Making a bootstrap see the offset charge of a circuit of four Josephson junctions on three islands

Superconducting islands 1, 2 and 3 and the ground, 0, are joined by the junctions 1–0, 1–3 (flux phase π), 2–3 and 3–0. A junction of the default area, 1, has capacitance C and Josephson energy 1, in units of e²/2C. A further capacitance C joins each of 1–0, 2–0 and 3–0. H = 4(n − g)ᵀc⁻¹(n − g) + V, where c is the capacitance matrix in units of C, nⱼ = −i ∂/∂φⱼ counts Cooper pairs, with no cut-off, the offset charges are g = (0.25, 0.5, 0), and
  V = −cos φ₁ − cos φ₃ + cos(φ₁ − φ₃) − cos(φ₂ − φ₃).
Bound the ground energy E₀.

Bounds, including those on the charging energy, ε and the shift, are rounded outwards (lower ones down, upper ones up). Gaps and percentages come from the printed numbers.

Here c = [3, 0, −1; 0, 2, −1; −1, −1, 4], so the charging energy at g = 0 is (28n₁² + 8n₁n₂ + 16n₁n₃ + 44n₂² + 24n₂n₃ + 24n₃²)/19. With the offsets it is (112n₁² + 32n₁n₂ + 64n₁n₃ + 176n₂² + 96n₂n₃ + 96n₃² − 72n₁ − 184n₂ − 64n₃ + 55)/76. With uⱼ = exp(iφⱼ), n − g has the same commutators as n, so squares alone can't prove more than the ground energy at g = 0. But charges are integers, which makes each of these products P nonnegative:
  n₁(n₁ − 1), n₂(n₂ − 1), n₃(n₃ − 1), (n₁ + n₂)(n₁ + n₂ − 1), (n₁ + n₃)(n₁ + n₃ − 1), (n₂ + n₃)(n₂ + n₃ − 1), (n₁ − n₃)(n₁ − n₃ − 1), (n₁ − n₂)(n₁ − n₂ + 1), (n₂ − n₃)(n₂ − n₃ − 1), (n₁ + n₂ + n₃)(n₁ + n₂ + n₃ − 1)

Subtracting
  0.2n₁(n₁ − 1) + 1.3n₂(n₂ − 1) + 0.4(n₂ + n₃)(n₂ + n₃ − 1)
leaves the charging energy (484n₁² + 160n₁n₂ + 320n₁n₃ + 234n₂² + 176n₂n₃ + 328n₃² − 284n₁ − 274n₂ − 168n₃ + 275)/380, which is at least 0.4601 for all real n. Its offset can only raise the energy, so E₀ ≥ 0.4601 + min ε, where ε is the local energy of any exp F under (242n₁² + 80n₁n₂ + 160n₁n₃ + 117n₂² + 88n₂n₃ + 164n₃²)/190 + V. Take
  F = 0.38 cos φ₁ + 0.49 cos φ₃ − 0.4 cos(φ₁ − φ₃) + 0.46 cos(φ₂ − φ₃)
  ∂₁F = −0.38 sin φ₁ + 0.4 sin(φ₁ − φ₃)
  ∂₂F = −0.46 sin(φ₂ − φ₃)
  ∂₃F = −0.49 sin φ₃ − 0.4 sin(φ₁ − φ₃) + 0.46 sin(φ₂ − φ₃)
  ε = (−386300 − 407880 cos φ₁ − 135240 cos φ₂ − 425080 cos φ₃ + 87362 cos 2φ₁ + 74480 cos(φ₁ + φ₃) + 383520 cos(φ₁ − φ₃) + 73600 cos(φ₁ − φ₂) − 506100 cos(φ₂ − φ₃) + 98441 cos 2φ₃ − 123120 cos(2φ₁ − φ₃) − 34960 cos(φ₁ + φ₂ − φ₃) − 82320 cos(φ₁ − 2φ₃) + 34960 cos(φ₁ − φ₂ + φ₃) + 135240 cos(φ₂ − 2φ₃) + 98400 cos(2φ₁ − 2φ₃) − 73600 cos(φ₁ + φ₂ − 2φ₃) + 102097 cos(2φ₂ − 2φ₃))/950000
A sum of squares proves ε ≥ −1.36, so E₀ ≥ −0.8999. On the charge states (0, 0, 0), (0, 0, 1), (0, 1, −1), (0, 1, 0), (1, 0, 1), (1, 1, 0),
  H = [55/76, −0.5, −0.5, 0, 0, 0; −0.5, 87/76, 0, −0.5, −0.5, 0; −0.5, 0, 111/76, −0.5, 0, 0; 0, −0.5, −0.5, 47/76, 0, −0.5; 0, −0.5, 0, 0, 191/76, −0.5; 0, 0, 0, −0.5, −0.5, 119/76],
and the vector (0.69, 0.72, 0.52, 1, 0.2, 0.34) gives E₀ ≤ −0.17.

Level L imposes ⟨O†O⟩ ≥ 0 on products of up to L of V's exponentials, or up to L − 1 and one charge, and ⟨O†PO⟩ ≥ 0 on products of up to L − 1. The duals are checked exactly. The gap is the distance to the best upper bound, relative to the shift E₀(g) − E₀(0) ≈ 0.361.

L | free moments | lower bound without P | with P | gap | seconds
1 | 38 | −1.04 | −0.84 | 1.3 | 0.06
2 | 340 | −0.7488 | −0.4145 | 0.11 | 10

A trial state with all |nⱼ| ≤ 9 gives E₀ ≤ −0.376. At g = 0, the last bound without P and a similar trial state put E₀(0) in [−0.7488, −0.7374], so the shift lies in [0.3229, 0.3728]. At level 2 the heaviest term with P is about 1.3 O†PO, with P = n₂(n₂ − 1) and O ≈ 1 − 0.1u₂u₃⁻¹ − 0.1u₂⁻¹u₃, rounded to tenths and without any smaller terms.

kept at level 2 (selected cases) | lower bound | part of the full gain
no P | −0.7488 | 0%
only ⟨P⟩ ≥ 0 | −0.5751 | 52.0%
only single islands' P | −0.4879 | 78.0%
only P = n₁(n₁ − 1) | −0.6899 | 17.6%
only P = n₂(n₂ − 1) | −0.5469 | 60.4%
only P = n₃(n₃ − 1) | −0.7488 | 0%
only P = (n₁ + n₂)(n₁ + n₂ − 1) | −0.7243 | 7.3%
only P = (n₁ + n₃)(n₁ + n₃ − 1) | −0.7297 | 5.7%
only P = (n₂ + n₃)(n₂ + n₃ − 1) | −0.6525 | 28.8%
only P = (n₁ + n₂ + n₃)(n₁ + n₂ + n₃ − 1) | −0.7191 | 8.9%
everything | −0.4145 | 100%

The last optimum without P has ⟨n⟩ = g, and its least ⟨P⟩ is ⟨n₂(n₂ − 1)⟩ = −0.17, which no integer charge allows.

As the first offset varies:

g₁ | E₀, from level 2 and a trial state
0 | [−0.470, −0.438]
0.1 | [−0.462, −0.428]
0.2 | [−0.435, −0.398]
0.3 | [−0.392, −0.350]
0.4 | [−0.345, −0.288]